Pairing of 4 active spin-½ fermions in an evenly spaced ladder of 4-fold levels: quasi-spin bounds

The model keeps five levels at ε = 0, 1, 2, 3, 4 (in model units), with room for Ω = 2, 2, 2, 2, 2 time-reversed pairs. All 4 spin-½ fermions are paired (seniority 0). With p_j pairs in level j, and S₊ = Σ S_j₊ creating a pair in any state,
H = 2 p₂ + 4 p₃ + 6 p₄ + 8 p₅ − G S₊S₋, G = 0.2.
Bound the lowest energy E in this sector.

Bounds are rounded outwards (lower ones down, upper ones up), and the terms that go into them to the safe side. Gaps come from the printed numbers, unless stated otherwise.

The levels are quasi-spins 1, 1, 1, 1, 1, with S_j₊S_j₋ = p_j(Ω_j − p_j + 1). The Fermi sea p = (2, 0, 0, 0, 0) gives E ≤ 0 − 0.2·(2·1) = −0.4. The total quasi-spin is ≤ 5, so its Casimir gives S₊S₋ ≤ 2·9 = 18 and E ≥ 0 − 0.2·18 = −3.6. The state φ that attains 18 fills each level to 1/5, and has energy (1/5)·40 − 3.6 ≤ 4.4000.

Schur complement. The state φ draws 2 of 10 places without replacement, so its energy variance is (2·8/9)·[240/10 − (40/10)²] ≤ 14.22223. Orthogonal to φ the quasi-spin is ≤ 4, so S₊S₋ ≤ 1·8 and H ≥ 0 − 0.2·8 = −1.6. The lower root of (4.4 − E)(−1.6 − E) = 14.22223 gives E ≥ −3.4190.

Two-level pieces. Write H as a sum of four pieces, each with one step of the spectrum and a share of G, so that E is at least the sum of their minima. With q pairs above level k, a piece is tridiagonal in q, for two quasi-spins that Perron–Frobenius makes maximal.
k | piece | quasi-spins | q | lowest ≥
1 | 2 q − 0.138 S₊S₋ | 1, 4 | 0 to 2 | −0.58085
2 | 2 q − 0.058 S₊S₋ | 2, 3 | 0 to 2 | −0.41528
3 | 2 q − 0.002 S₊S₋ | 3, 2 | 0 to 2 | −0.02008
4 | 2 q − 0.002 S₊S₋ | 4, 1 | 0 to 2 | −0.02806
Piece 1 has diagonal (−0.276, 0.62, 2.068) and off-diagonal −0.138·(4, √28). Shifted by 0.58085, its pivots are 0.305, 0.201, 0.00029 > 0.
Piece 2 has diagonal (−0.348, 1.42, 3.42) and off-diagonal −0.058·(6, √40). Shifted by 0.41528, its pivots are 0.0673, 0.0353, 0.021 > 0.
Piece 3 has diagonal (−0.02, 1.98, 3.988) and off-diagonal −0.002·(√40, 6). Shifted by 0.02008, its pivots are 8.00×10⁻⁵, 8.00×10⁻⁵, 2.2 > 0.
Summing all four, E ≥ −1.0443.

Barta. No off-diagonal element of H is positive, so E is at least the least local energy Hψ/ψ of any ψ > 0. With the amplitude Π x_j^p_j on each placement of the 2 pairs, Hψ/ψ = Σ 2ε_j p_j − G[2 + (Σ p_j/x_j)(Σ (Ω_j − p_j) x_j)]. For x = 1, 0.2344, 0.1328, 0.09261, 0.0711, the five lowest of the 15 fillings p and the highest are
(0, 0, 0, 0, 2): 16 − 0.2·(2 + 28.1294·2.91962) ≥ −0.8255
(0, 2, 0, 0, 0): 4 − 0.2·(2 + 8.53243·2.59302) ≥ −0.8250
(2, 0, 0, 0, 0): 0 − 0.2·(2 + 2·1.06182) ≥ −0.8248
(0, 0, 0, 2, 0): 12 − 0.2·(2 + 21.59594·2.8766) ≥ −0.8246
(0, 0, 2, 0, 0): 8 − 0.2·(2 + 15.06025·2.79622) ≥ −0.8224
(1, 0, 0, 0, 1): 8 − 0.2·(2 + 15.0647·1.99072) ≥ 1.6020
So E ≥ −0.8255.

Cauchy–Schwarz. With weights w = 0.583, 0.2, 0.1, 0.067, 0.05 of sum 1, S₊S₋ ≤ Σ S_j₊S_j₋/w_j, so H ≥ Σ f_j(p_j) with convex f_j:
f₁ = −(0.2/0.583) p(3 − p), increments −0.6861, 0
f₂ = 2 p − (0.2/0.2) p(3 − p), increments 0, 2.0000
f₃ = 4 p − (0.2/0.1) p(3 − p), increments 0, 4.0000
f₄ = 6 p − (0.2/0.067) p(3 − p), increments 0.0299, 6.0000
f₅ = 8 p − (0.2/0.05) p(3 − p), increments 0, 8.0000
The 2 smallest increments end at 0 (next: 0) and give p = (2, 0, 0, 0, 0), so E ≥ −0.68611 + 0 + 0 + 0 + 0 ≥ −0.6862.

The projected BCS state (S₁₊ + 0.16 S₂₊ + 0.083 S₃₊ + 0.056 S₄₊ + 0.042 S₅₊)²|0⟩/2! has a squared norm of about 1.15, the t² coefficient of (1 + t)² (1 + 0.0256 t)² (1 + 0.006889 t)² (1 + 0.003136 t)² (1 + 0.001764 t)². It has ⟨p⟩ ≈ 1.87, 0.0911, 0.0247, 0.0113, 0.00635 and, from unrounded values, Σ 2ε_j⟨p_j⟩ ≤ 0.399667 and ⟨S₊S₋⟩ ≥ 5.335723, so E ≤ 0.399667 − 0.2·5.335723 ≤ −0.66747. Barta's least and greatest local energies Hψ/ψ for a converged ψ > 0 (15 components, 20 ms) give −0.67065 ≤ E ≤ −0.67064, with ⟨p⟩ ≈ 1.86, 0.0930, 0.0255, 0.0116, 0.00661. That upper bound is a gain of 0.27064 on the sea, of which this projected state misses 1.2%.

The column G = 0.2 gives the gap from each lower bound above to −0.67064, as a share of that gain. The other two use their own gains, and retuned, unrounded bounds.
method | G = 0.05 | G = 0.2 | G = 0.8 | time
Casimir | 6787% | 1082% | 96% | <1 ms
Schur | 15984% | 1016% | 31% | <1 ms
two-level pieces | 116% | 138% | 12% | 70 ms
Barta | 92% | 57% | 3.1% | 50 ms
Cauchy–Schwarz | 0.10% | 5.7% | 28% | 40 ms